Lowest level of a hexomino with free, hard and attractive walls

· · A B
C D E ·
F · · ·

In the union of these 6 unit squares, a particle has the energy ∫|∇ψ|² + ∮αψ², so that ∂ψ/∂n + αψ = 0 on the boundary. Here α = −0.5 along the top of AB; α = ∞ (hard, ψ = 0) along the bottom of F and the right of B; and α = 0 (free, or Neumann) on every other wall. Bound the lowest eigenvalue λ, in the continuum, and decide its sign. How does λ respond to a change of one wall?

Bounds are rounded outwards (lower ones down, upper ones up). Gaps come from the printed numbers.

Along a straight run of squares, the energy per unit probability is at least the lowest level of an interval with the same length and end coefficients.

direction | runs | length | α at the ends | level ≥
along x | AB | 2 | 0, ∞ | 0.616
along x | CDE | 3 | 0, 0 | 0
along x | F | 1 | 0, 0 | 0
along y | AE | 2 | −0.5, 0 | −0.360
along y | B | 1 | −0.5, 0 | −0.596
along y | CF | 2 | 0, ∞ | 0.616
along y | D | 1 | 0, 0 | 0

No square's two runs are cheaper than E's, so slicing gives λ ≥ −0.36.

From above, try a piecewise bilinear ψ with these corner values:

 ·  · 19 13  0
 7  9 12 11  0
 5  7 11 12  ·
 0  0  ·  ·  ·

Summed over A to F, ∫|∇ψ|² = (220 + 874 + 48 + 88 + 4 + 226)/6 = 730/3 and ∫ψ² = (6910 + 1732 + 1788 + 3466 + 4762 + 436)/36 = 9547/18. The integral of ψ² is 946/3 where α = −0.5. So λ ≤ 1542/9547 ≤ 0.1616.

Hersch's method gives each shared edge its own number p, and adds p∫ψ² over that edge to the energy on one side and −p∫ψ² on the other, which changes nothing in total. Each square then separates into intervals with these Robin coefficients at their ends (α at walls), and λ is at least the lowest square's level. The table gives each interval's two coefficients and its ground state, with rounded constants and coordinates measured within the square, and adds up the exact levels, each rounded down.

square | x ends: ground state | y ends: ground state | level ≥
A | (0, 0.75): cos(0.771x) | (0.13, −0.5): cosh(0.703y + 0.19) | 0.594 − 0.495 = 0.099
B | (−0.75, ∞): sin(0.845(1−x)) | (0, −0.5): cosh(0.772y) | 0.713 − 0.596 = 0.117
C | (0, −0.51): cosh(0.781x) | (0.96, 0): cos(0.848(1−y)) | −0.610 + 0.718 = 0.108
D | (0.51, −0.26): sin(0.329x + 0.57) | (0, 0): 1 | 0.108
E | (0.26, 0): cos(0.489(1−x)) | (0, −0.13): cosh(0.369y) | 0.238 − 0.136 = 0.102
F | (0, 0): 1 | (∞, −0.96): sin(0.345y) | 0.119

Hence λ ≥ 0.099, set by A. Subdividing tightens this. Each row below uses the optimal p on its grid for the lower bound, and Rayleigh–Ritz with piecewise biquadratic functions for the upper one. The best trial state's kinetic energy is 0.462. Graded parts grow as 1:3:5:… from both ends.

parts per side | numbers p | functions | lower | upper | gap/kinetic energy | time
1 | 5 | 33 | 0.105 | 0.122 | 3.7% | 8 ms
2 equal | 34 | 115 | 0.1130 | 0.1193 | 1.4% | 20 ms
4 graded | 164 | 423 | 0.1166 | 0.1185 | 0.41% | 30 ms
8 graded | 712 | 1615 | 0.11783 | 0.11830 | 0.10% | 80 ms
16 graded | 2960 | 6303 | 0.11815 | 0.11828 | 0.028% | 0.4 s

The attraction is too weak to pull λ below zero, which the printed certificate is the first to prove.

With a single wall changed, the same two methods give these enclosures of λ, for seven of the ten walls.

wall | α | lower | upper
top of AB | −0.5 → 0 | 0.3167 | 0.3171
bottom of F | ∞ → 0 | 0.008787 | 0.008844
right of B | ∞ → 0 | −0.3699 | −0.3696
right of E | 0 → ∞ | 0.5670 | 0.5763
right of F | 0 → ∞ | 0.1721 | 0.1774
top of CD | 0 → ∞ | 0.515 | 0.546
bottom of B | 0 → ∞ | 0.349 | 0.367